Ground state of 19 particles with the Yukawa repulsion exp(−2r)/r on an open cylinder

19 identical classical particles lie on the cylinder ρ = 1, 0 ≤ z ≤ 8 (ρ is the distance from the z axis). Each of the 171 pairs adds v = exp(−2r)/r, with r the straight-line distance. Enclose the lowest energy E₀ over all configurations.

Bounds are rounded outwards (lower ones down, upper ones up). Gaps come from the printed bounds.

The tangent in r² at r = 5.99 gives v ≥ 7.8380×10⁻⁶ − 1.8929×10⁻⁷r² (rounded outwards). All points lie in a ball of squared radius 17, so Σ_pairs r² ≤ 6137, and E₀ ≥ 0.0001. A regular 19-gon at ρ = 1 has the distances 0.329, 0.649, 0.952, 1.228, 1.471, 1.674, 1.832, 1.939, 1.993. Unrounded, they give v = 1.57, 0.420, 0.157, 0.0698, 0.0358, 0.0210, 0.0140, 0.0107, 0.00932, so E₀ ≤ 43.9.

The best of 600 numerical descents (point group Cs), with its particles grouped by place on the meridian, and with distances and energies from the unrounded positions:
particles | ρ | z | azimuths φ (°) | nearest r | Σv within
4 | 1 | 0 | 0 90 179 269 | 1.4 to 1.41 | 0.1856
3 | 1 | 1.74 to 1.77 | 74 195 314 | 1.726 | 0.0542
3 | 1 | 3.32 | 14 134 255 | 1.72 to 1.74 | 0.0542
3 | 1 | 4.88 to 4.89 | 74 194 314 | 1.732 | 0.0542
3 | 1 | 6.45 | 15 134 254 | 1.731 | 0.0542
3 | 1 | 8 | 74 194 314 | 1.731 | 0.0542
Pairs between rows add 0.4436. The total, verified and rounded up, gives E₀ ≤ 0.901.

Let K(x, x′) = Σ_m K_m(s, s′) cos m(φ − φ′), s being the place on the meridian. If each K_m is a positive semidefinite form in a few functions of s, then Σ_ij K, with i = j included, is a sum of squares. Subtracting it and sharing the one-body terms among the pairs gives E₀ ≥ 171 min [v − 2K(x, x′) + W(x) + W(x′)] with W = −K(x, x)/18. With functions adapted to the trial configuration above, a semidefinite program picks K at sampled positions, and the minimum is then bounded rigorously on small cells that cover all positions. Its dual, the relaxed optimum, is a pair distribution that no configuration need have. The table gives its (uncertified) particle count and mean z in zones cut midway between the rows above. Gaps are relative to 19a|v′(a)| = 1.54, with a = 1.73 the median nearest distance.
functions for m = 0, 1, … | relaxed optimum | lower bound | gap | seconds
5 3 | 3.16 at 0.01, 3.07 at 1.4, 3.41 at 3.13, 3.2 at 5, 2.88 at 6.63, 3.28 at 7.99 | 0.321 | 38% | 4.7
7 5 3 | 3.7 at 0.08, 2.52 at 1.65, 3.26 at 3.17, 3.01 at 4.86, 2.6 at 6.29, 3.91 at 7.95 | 0.610 | 19% | 5.8
10 8 6 4 | 3.55 at 0.04, 3.49 at 1.82, 2.52 at 3.38, 3.22 at 4.89, 2.65 at 6.39, 3.57 at 7.97 | 0.835 | 4.3% | 8.0
13 12 11 9 6 | 3.42 at ≈0, 3.06 at 1.64, 3.03 at 3.22, 3.03 at 4.79, 3.05 at 6.36, 3.41 at 8 | 0.874 | 1.8% | 16
13 12 12 12 11 9 5 | 3.42 at ≈0, 3.07 at 1.64, 3.03 at 3.22, 3.02 at 4.79, 3.05 at 6.36, 3.41 at 8 | 0.876 | 1.6% | 14

A harmonic costs nothing on a thin ring where its own sum vanishes. On the trial's largest row, the unrounded angles give Σ_ij cos m(φ − φ′) = 0.0008, 6×10⁻⁷, 0.01, 15.97, 0.02, 5×10⁻⁶ for m = 1 to 6. Of the best kernel's gap of 0.025 (with shares from unrounded values), 55% is the trial's Σ_ij K, led by m = 0 (46%) and m = 3 (6%). Passing from sampled positions to whole cells loses 13%, and the rest is pairs above the minimum.

The number n of particles with 0.75 < z < 7.25 is 12 in the trial and 12.17 in the best kernel's relaxed optimum. Once n is fixed, pairs with two, one or no particles there can have separate minima. For n = 12 a new kernel gives 66 × 0.004636 + 84 × 0.005182 + 21 × 0.006336 ≥ 0.874. One more kernel is made for n = 0 to 11 together and one for n = 13 to 19 together (47 s in all), and each n takes the best bound from any kernel, the earlier ones included:
n | E, at least
0 to 9 | 0.961
10 | 0.928
11 | 0.895
12 | 0.876
13 | 0.886
14 | 0.909
15 to 19 | 0.930
Bounds above 0.901 rule out all but n = 11 to 13 for a ground state. In all, 0.876 ≤ E₀ ≤ 0.901, a gap of 1.6% against the tangent's 59%.